The saturation field of the spin-1 Ising–Heisenberg bond-alternating chain

Each cell n ∈ ℤ has spins aₙ and bₙ of length 1 (ħ = 1), and

H = H₀ − h Sᶻ_total, with H₀ = Σₙ [aₙ·bₙ − 1.5 bᶻₙaᶻₙ₊₁].

Bracket h_sat, the least h at which the polarized state is a ground state.

Bounds, and their ratios to the one-magnon threshold h₁, are rounded outwards (lower ones down, upper ones up). Those ratios and the excesses come from the printed numbers.

The polarized state has ⟨H₀⟩ = 1 − 1.5 × 1 = −0.5 per cell. A magnon (one spin lowered by a step) of momentum k costs an eigenvalue of h + T, where the Hermitian matrix T has

T_aa = 0.5, T_bb = 0.5, T_ab = 1.

At every k, det(h + T) = (h − 0.5)(h + 1.5). The largest root in h is the same at every k (a flat band). Below it a magnon lowers the energy, so h_sat ≥ h₁ = 0.5.

For each spin let ν = s − Sᶻ and β = S⁺/√(2s). Then, summing the quadratic form over sites, H = const + β†(h + T)β + V, with

V = Σₙ [ν(aₙ)ν(bₙ) − 1.5 ν(bₙ)ν(aₙ₊₁) + (h + 0.5) ν(aₙ)(ν(aₙ) − 1)/2 + (h + 0.5) ν(bₙ)(ν(bₙ) − 1)/2].

At h = 0.5, with |A|² = A†A, β†(h + T)β = Σₙ [(1/2) |a⁺ₙ + b⁺ₙ|²]. Magnons attract through ν(bₙ)ν(aₙ₊₁), so h₁ might not suffice.

N magnons that change H₀ by E prove h_sat ≥ −E/N. A site named twice is lowered twice. On Bloch sums of the magnon pairs a₁a₂, a₁b₂, b₁a₂ and b₁b₂ with momentum 0, H₀ changes by [[1, 1, 1, 0], [1, 1, 0, 1], [1, 0, −0.5, 1], [0, 1, 1, 1]], with lowest level at most −1.5957, so h_sat ≥ 0.7978, above h₁. Each row below limits the span from the first magnon to the last, in sites ordered a₁, b₁, a₂, …, which cramps the larger N.

N | greatest span | states | momentum | mean span | h_sat ≥ | above h₁?
2 | 48 | 98 | 0 | 1.5 | 0.7978 | yes
3 | 24 | 648 | 0 | 3.7 | 0.8153 | yes
4 | 12 | 860 | 0 | 1.1 | 1.1241 | yes
5 | 8 | 756 | 0 | 3.5 | 1.0138 | yes
6 | 6 | 432 | 0 | 5.3 | 1.0068 | yes

The four magnons favour b₁b₁a₂a₂ (88%), a₁b₁a₂a₂ (5.4%) and b₁b₁a₂b₂ (5.4%), with the rest spread over other configurations. A matrix-product state of bond dimension 16 has ⟨H₀⟩ ≤ −2.75225 and ⟨Sᶻ⟩ ≥ −0.00001 per cell, which gives h_sat ≥ (−0.5 + 2.75225)/(2 + 0.00001) ≥ 1.1261.

From above, H is the sum of the translates of

K = a₁·b₁ − (3/2) bᶻ₁aᶻ₂ − h[(1/2) (aᶻ₁ + aᶻ₂) + bᶻ₁],

whose polarized state lies below all its states with 1, 2, 3 and 4 magnons beyond h ≈ 2.6375, 2.269, 0.799 and 0.820 respectively (no larger number needs more than the highest of these), so h_sat ≤ 2.638. Longer runs of sites, and added terms that cancel between translates, give these upper bounds:

best cluster tried of each length | equal shares | best terms added | excess over 1.1261 | time
a₁b₁a₂ | 2.638 | 1.143 | 1.5% | 0.07 s
a₁…b₂ | 1.323 | 1.142 | 1.4% | 0.07 s
a₁…a₃ | 2.082 | 1.1287 | 0.23% | 0.2 s
a₁…b₃ | 1.381 | 1.1287 | 0.23% | 1 s

So 1.1261 ≤ h_sat ≤ 1.1287, which is 2.2 to 2.3 times h₁. The lower bound comes from the matrix-product state, and the upper from the row a₁…a₃, by separate certificates that are not printed.